Ground state of 14 particles with the Yukawa repulsion exp(−0.5r)/r in a 3D harmonic trap

14 identical classical particles move in 3 dimensions, each with the energy U = ρ²/2 at distance ρ from the centre. Each of the 91 pairs adds v = exp(−0.5r)/r, with r the straight-line distance. Enclose the lowest energy E₀ over all configurations.

Bounds, including the cost of any other n, are rounded outwards (lower ones down, upper ones up). Gaps come from the printed bounds, and shares of the gap are rounded so that they add up.

The tangent in r² at r = 2.15 gives v ≥ 0.32343 − 0.03563r² (rounded outwards). As Σ_pairs r² ≤ 14 Σρ², each particle is left with U − 0.49882ρ² ≥ 0, and E₀ ≥ 29.43.

The best of 600 numerical descents (point group C2v), with its particles grouped by ρ, and with distances and energies from the unrounded positions:
particles | ρ | nearest r | ΣU | Σv within
1 | 0.008 | 1.575 | 4×10⁻⁵ | 0
13 | 1.58 to 1.61 | 1.41 to 1.59 | 16.5190 | 13.3628
Pairs between rows add 3.6750. The total, verified and rounded up, gives E₀ ≤ 33.557.

Let K(x, x′) = Σ_m K_m(ρ, ρ′) P_m(cos γ), with Legendre polynomials of the angle γ at the centre. If each K_m is a positive semidefinite form in a few functions of ρ, then Σ_ij K, with i = j included, is a sum of squares. Subtracting it and sharing the one-body terms among the pairs gives E₀ ≥ 91 min [v − 2K(x, x′) + W(x) + W(x′)] with W = [U − K(x, x)]/13. With functions adapted to the trial configuration above, a semidefinite program picks K at sampled positions, and the minimum is then bounded rigorously on small cells, and far out by the growth of U. Its dual, the relaxed optimum, is a pair distribution that no configuration need have. The table gives its (uncertified) particle count and mean ρ in zones cut midway between the rows above. Gaps are relative to 14a|v′(a)| = 7.72, with a = 1.50 the median nearest distance.
functions for m = 0, 1, … | relaxed optimum | lower bound | gap | seconds
3 1 1 | 0.65 at 0.3, 13.35 at 1.48 | 31.19 | 31% | 5.2
4 2 1 1 1 | 0.03 at 0.44, 13.97 at 1.48 | 32.897 | 8.5% | 8.4
4 2 2 2 1 1 | 0.81 at 0.11, 13.19 at 1.58 | 33.474 | 1.1% | 6.6
5 3 3 2 2 2 1 1 | 0.99 at 0.01, 13.01 at 1.59 | 33.493 | 0.83% | 5.5
6 4 3 3 3 2 2 1 1 0 1 0 1 | 1 at ≈0, 13 at 1.59 | 33.498 | 0.76% | 6.7

A harmonic costs nothing on a thin shell where its own sum vanishes. On the trial's largest row, the unrounded angles give Σ_ij P_m(cos γ) = 0.0002, 0.02, 0.23, 0.1, 3.16, 44.36, 20.05, 5.62, 0.77, 11.06, 10.91, 23.85 for m = 1 to 12. Of the best kernel's gap of 0.059 (with shares from unrounded values), 44% is the trial's Σ_ij K, led by m = 5 (21%) and m = 3 (16%). Passing from sampled positions to whole cells loses 3%, and the rest is pairs above the minimum.

The number n of particles with ρ < 0.8125 is 1 in the trial and 1 in the best kernel's relaxed optimum. Once n is fixed, pairs with two, one or no particles there can have separate minima. For n = 1 a new kernel gives 13 × 0.369381 + 78 × 0.36784 ≥ 33.493. One more kernel is made for n = 0 and one for n = 2 to 14 together (24 s in all), and each n takes the best bound from any kernel, the earlier ones included:
n | E, at least
0 | 33.580
1 | 33.498
2 | 33.679
3 | 33.882
4 to 14 | 34.086
Every ground state thus has n = 1, and any other n costs at least 0.023 more. In all, 33.498 ≤ E₀ ≤ 33.557, a gap of 0.76% against the tangent's 53%.